Casimir bounds for Cu₆ as a singly bridged pair of triangles

All 6 sites are Cu²⁺ (s = 1/2). H = Σ J Sᵢ·Sⱼ over 7 bonds (model values, cm⁻¹):
J = 100 on 3–4
J = 30 on 1–2, 1–3, 2–3, 4–5, 4–6, 5–6
Bound E₀, the lowest of its 64 energies, by splitting H into solvable pieces.

Bounds are rounded outwards (lower ones down, upper ones up). Gaps come from the printed bounds.

If H is a sum of pieces, E₀ is at least the sum of their lowest eigenvalues. S(A) sums the spins on the sites A, so S(A)² = Σ s(s+1) + 2Σ Sᵢ·Sⱼ. Two such spins of sizes a and b, coupled to c (written a ⊗ b → c), have S(A)·S(B) = [c(c+1) − a(a+1) − b(b+1)]/2. Images are under the 8 symmetries generated by (5 6), (1 2) and (1 5)(2 6)(3 4).

Minimizing each bond, E₀ ≥ −6×30×(1/2)×(1/2 + 1) − 100×(1/2)×(1/2 + 1) = −210. That would need S₃·S(1,2,4) = −3×0.75 = −2.25, below its minimum −1.25.

A star is a site with some of its neighbours. A linear program shares the couplings among stars:
  30 S₃·S(1,2,4) ≥ −30×(1/2)×(3/2 + 1) = −37.5; likewise S₄·S(3,5,6)
  30 S₁·S₂ ≥ −30×(1/2)×(1/2 + 1) = −22.5; likewise S₅·S₆
  40 S₃·S₄ ≥ −40×(1/2)×(1/2 + 1) = −30
Pairs in several pieces get their full J: 40 + 2×30 = 100 on 3–4 (and pairs equivalent by symmetry). So E₀ ≥ −2×37.5 − 2×22.5 − 30 = −150. No weights do better: ⟨Sᵢ·Sⱼ⟩ = −0.75 on 1–2, 3–4, 5–6; −0.25 on 1–3, 2–3, 4–5, 4–6 obeys all such inequalities at this energy. But it makes S(1,2,3)² = 2.25 + 2×(−0.75 − 2×0.25) = −0.25, below its minimum 0.75.

Adding triangles:
  15 S(1,2,3)² ≥ 15×(1/2)×(3/2) = 11.25; likewise S(4,5,6)²
  100 S₃·S₄ ≥ −100×(1/2)×(1/2 + 1) = −75
Subtract the squares' s(s+1) terms, 90×0.75 = 67.5. So E₀ ≥ 2×11.25 − 75 − 67.5 = −120.

Any state's mean energy bounds E₀ from above. A collinear state with 2, 4 down frustrates 1–3, 5–6 and gives −25 − 4×7.5 + 2×7.5 = −40. In a coupled state Sᵢ acts as gᵢS(A) (projection theorem), with g = 1 at first. Joining A to B adds the energy K times the product S(A)·S(B), where K = Σ J gᵢgⱼ over the bonds between them:
  S₁ with S₂, 1/2 ⊗ 1/2 → 0: product (0 − 0.75 − 0.75)/2 = −0.75, K = 30, energy −22.5.
  S₃ with S₄, 1/2 ⊗ 1/2 → 0: product (0 − 0.75 − 0.75)/2 = −0.75, K = 100, energy −75.
  S₅ with S₆, 1/2 ⊗ 1/2 → 0: product (0 − 0.75 − 0.75)/2 = −0.75, K = 30, energy −22.5.
So E₀ ≤ −2×22.5 − 75 = −120, with S = 0.

method | certified E₀ | relative gap to −120.00
7 bonds | ≥ −210.00 | 75%
+ 12 stars | ≥ −150.00 | 25%
+ 2 triangles | ≥ −120.00 | 0
SDP, ⟨O†O⟩ ≥ 0 for O linear in the spins (5 moments, <0.1 s) | ≥ −142.51 | 19%
SDP, O quadratic (16 moments, <0.1 s) | ≥ −120.0001 | <0.001%
collinear | ≤ −40.00 | 67%
coupled | ≤ −120.00 | 0

The bounds meet: E₀ = −120 cm⁻¹ exactly, and the coupled state minimizes every piece of the last split at once.